Spin conditions in density-matrix bounds: the p-benzoquinone radical anion (C₆H₄O₂⁻), (9e, 8o)

The model geometry is planar D2h, with these bond lengths in Å: C1–O1, C4–O2 1.26; C1–C2, C1–C6, C3–C4, C4–C5 1.44; C2–C3, C5–C6 1.36; C2–H1, C3–H2, C5–H3, C6–H4 1.09. Angles: C6–C1–C2 115°, H1–C2–C1 117°. H is the Coulomb Hamiltonian of 9 electrons in the 8 natural orbitals of a ²B₂g CASSCF/6-31G solution, with 24 inner orbitals (8 ag, 4 b₃g, 7 b₁u, 5 b₂u) kept full. This finite model is defined by its integrals in double precision, and its lower bounds say nothing about the continuum.

Orbitals (D2h labels; main atomic weights):
1 (b₃u): π(C–O, C–C); C2/C3/C5/C6 2p 54%, C1/C4 2p 34%
2 (b₂g): π(C–O); C1/C4 2p 47%, O 2p 43%
3 (b₁g): π(C2–C3, C5–C6); C2/C3/C5/C6 2p 100%
4 (b₃u): nonbonding π; O 2p 62%, C2/C3/C5/C6 2p 31%
5 (b₂g): mixed π; O 2p 49%, C2/C3/C5/C6 2p 33%
6 (b₃u): π*(C–O, C–C); C1/C4 2p 57%, O 2p 25%
7 (au): π*(C2–C3, C5–C6); C2/C3/C5/C6 2p 100%
8 (b₂g): π*(C–O, C–C); C2/C3/C5/C6 2p 53%, C1/C4 2p 34%

The determinant Φ with occupations |22221000⟩ and unpaired spins up lies at −379.0904 hartree. E is H's lowest doublet eigenvalue, in millihartree (mEh) from there, and −E will be called the correlation energy. How much does each way of imposing the spin tighten the lower bound, and can the bounds order the doublet and the quartet of this H?

Energy bounds are rounded outwards (lower ones down, upper ones up). The gaps and percentages that follow come from the printed numbers.

⟨H⟩ is linear in the one- and two-electron density matrices (the moments), so its minimum under conditions that every state obeys is a lower bound, here certified in interval arithmetic. The minimizing moments are called the optimum. With annihilators a, occupations n = a†a and their total N, ⟨B†B⟩ ≥ 0 for any linear combination B of monomials aa (D), a†a† (Q) or a†a (G). For aaa (T1) or a†aa (T2), the three-electron terms cancel in ⟨B†B + BB†⟩ ≥ 0. T2′ is ⟨B†B + CC†⟩ ≥ 0, where C is of type a†aa and B adds single annihilators to it.

Full CI (602 ²B₂g functions) gives a state Ψ with the leading weights |22221000⟩ 0.879, |22211100⟩ 0.024, |22021020⟩ 0.014, |21212100⟩ 0.0068, |22201200⟩ 0.0065, |22112010⟩ 0.0059 and occupations 1.971, 1.966, 1.931, 1.921, 1.018, 0.079, 0.076, 0.037. Ψ proves E ≤ −100.273 and is numerically exact, so a lower bound's gap to that is its own slack. The lowest quartet (⁴B₃u, led by |22121010⟩ 0.863, |22211001⟩ 0.023) is at most 94.997 and the lowest sextet (⁶B₃u, led by |22111110⟩ 0.892, |21121011⟩ 0.033) is at most 349.4.

With only ⟨X(N − 9)⟩ = 0, for X = 1 or a†a, every spin is admitted. ⟨X(S_z − 1/2)⟩ = 0 admits every S ≥ 1/2. ⟨S²⟩ = 3/4 can also be put on spin-averaged moments. One can also fix ⟨S²⟩ together with any S_z of the doublet. In the top component, S_z = 1/2, which is Ψ's and has 5 ↑ and 4 ↓ electrons, ⟨S₋S₊⟩ = 3/4 − 1/2×3/2 = 0, so ⟨XS₊⟩ = 0 as well.

Lower bounds on E, with gaps over the correlation energy (– was not run):
imposed | moments | DQG | DQG+T1 | DQG+T1+T2′ | seconds | ⟨S²⟩ at DQG
no spin | 334 | −134.4 (34%) | −115.28 (15%) | −102.28 (2.0%) | 0.3/0.7/3.8 | 0.57
S², averaged | 334 | −132.5 (32%) | −113.53 (13%) | −102.28 (2.0%) | 0.3/0.6/3.6 | 0.75
S_z = 1/2 alone | 840 | −119.50 (19%) | −106.83 (6.5%) | – | 1/2.3 | 0.77
S², S_z = 1/2, S₊ | 840 | −118.65 (18%) | −106.52 (6.2%) | −100.847 (0.57%) | 1/2.3/16 | 0.75

The top component closes 43% of the averaged DQG gap.

With S_z = 1/2 alone, the DQG optimum breaks ⟨XS₊⟩ = 0 for X = a†₅↓a₅↑.
term of XS₊ | Ψ | that optimum
a†₁↑a†₅↓a₅↑a₁↓ | −0.001 | −0.002
a†₂↑a†₅↓a₅↑a₂↓ | −0.002 | −0.003
a†₃↑a†₅↓a₅↑a₃↓ | −0.001 | 0.005
a†₄↑a†₅↓a₅↑a₄↓ | −0.008 | −0.012
n₅↓ − n₅↑n₅↓ | 0.021 | 0.047
a†₅↓a†₆↑a₆↓a₅↑ | −0.008 | −0.008
a†₅↓a†₇↑a₇↓a₅↑ | 0.001 | 0.002
a†₅↓a†₈↑a₈↓a₅↑ | −0.002 | −0.002
sum | 0.000 | 0.027

Even in the top component, the DQG optimum violates T1, for example on orbitals 1 [π(C–O, C–C)], 3 [π(C2–C3, C5–C6)] and 8 [π*(C–O, C–C)]. For B = a₈↑a₃↓a₁↓ (braces are anticommutators), {B†, B} = n₁↓n₃↓n₈↑ + (1−n₁↓)(1−n₃↓)(1−n₈↑) = 1 − n₁↓ − n₃↓ − n₈↑ + n₁↓n₃↓ + n₁↓n₈↑ + n₃↓n₈↑ has the mean 0.013 in Ψ, but −0.005 in that optimum. Alone, this inequality gives E ≥ −118.62, closing 0.2% of the gap.

There too, the DQG optimum violates T2, for example on orbitals 3 [π(C2–C3, C5–C6)], 7 [π*(C2–C3, C5–C6)] and 8 [π*(C–O, C–C)]. Take B₁ = a†₃↑a₈↑a₇↑ and B₂ = a†₇↓a₈↑a₃↓.
rounded mean of | Ψ | DQG
{B₁†, B₁} = (1−n₃↑)n₇↑n₈↑ + n₃↑(1−n₇↑)(1−n₈↑) = n₃↑ − n₃↑n₇↑ − n₃↑n₈↑ + n₇↑n₈↑ | 0.931 | 0.925
{B₂†, B₂} = n₃↓(1−n₇↓)n₈↑ + (1−n₃↓)n₇↓(1−n₈↑) | 0.031 | 0.013
{B₁†, B₂} = [n₈↑ + (1−n₈↑)]a†₇↑a†₇↓a₃↓a₃↑ = a†₇↑a†₇↓a₃↓a₃↑ | −0.122 | −0.128
In the last column the cross term's size exceeds the Cauchy–Schwarz limit √(0.925×0.013) = 0.110. For B = B₁ + 6B₂, ⟨B†B + BB†⟩ = 0.925 + 36×0.013 − 12×0.128 = −0.143, against 0.583 in Ψ. Alone, this 2×2 block gives E ≥ −118.61, closing 0.2% of the gap.

With averaged moments, the DQG optimum violates T1, for example on orbitals 3 [π(C2–C3, C5–C6)], 5 [mixed π], 6 [π*(C–O, C–C)] and 7 [π*(C2–C3, C5–C6)]. Take B₁ = a₇↑a₅↓a₃↑, B₂ = a₇↑a₅↑a₃↓ and B₃ = a₆↑a₅↓a₅↑.
rounded mean of | averaged Ψ | DQG
{B₁†, B₁} = n₃↑n₅↓n₇↑ + (1−n₃↑)(1−n₅↓)(1−n₇↑) = 1 − n₃↑ − n₅↓ − n₇↑ + n₃↑n₅↓ + n₃↑n₇↑ + n₅↓n₇↑ | 0.010 | 0.008
{B₂†, B₂} = n₃↓n₅↑n₇↑ + (1−n₃↓)(1−n₅↑)(1−n₇↑) | 0.013 | 0.007
{B₃†, B₃} = n₅↑n₅↓n₆↑ + (1−n₅↑)(1−n₅↓)(1−n₆↑) | 0.009 | 0.002
{B₁†, B₂} = [n₇↑ + (1−n₇↑)]a†₃↑a†₅↓a₅↑a₃↓ = a†₃↑a†₅↓a₅↑a₃↓ | −0.001 | 0.008
{B₁†, B₃} = [n₅↓ + (1−n₅↓)]a†₃↑a†₇↑a₆↑a₅↑ = a†₃↑a†₇↑a₆↑a₅↑ | 0.000 | 0.007
{B₂†, B₃} = −[n₅↑ + (1−n₅↑)]a†₃↓a†₇↑a₆↑a₅↓ = −a†₃↓a†₇↑a₆↑a₅↓ | 0.000 | −0.006
For B = B₁ − B₂ − B₃, the last column gives ⟨B†B + BB†⟩ = 0.008 + 0.007 + 0.002 − 2×0.008 − 2×0.007 − 2×0.006 = −0.025, against 0.034 in the averaged Ψ.

The quartet is bounded with averaged moments and ⟨S²⟩ = 15/4. With the top component's bounds and the two trial energies, that encloses its height above the doublet.
conditions | quartet ≥ | at least | at most
DQG | 14.4 | 14.4 − (−100.273) = 114.673 | 94.997 − (−118.65) = 213.647
DQG+T1 | 43.8 | 43.8 − (−100.273) = 144.073 | 94.997 − (−106.52) = 201.517
DQG+T1+T2′ | 50.9 | 50.9 − (−100.273) = 151.173 | 94.997 − (−100.847) = 195.844
DQG proves that the doublet is the lower of the two in these orbitals, and the last rung pins the splitting to a width of 44.671, or 23% of the trial energies' difference.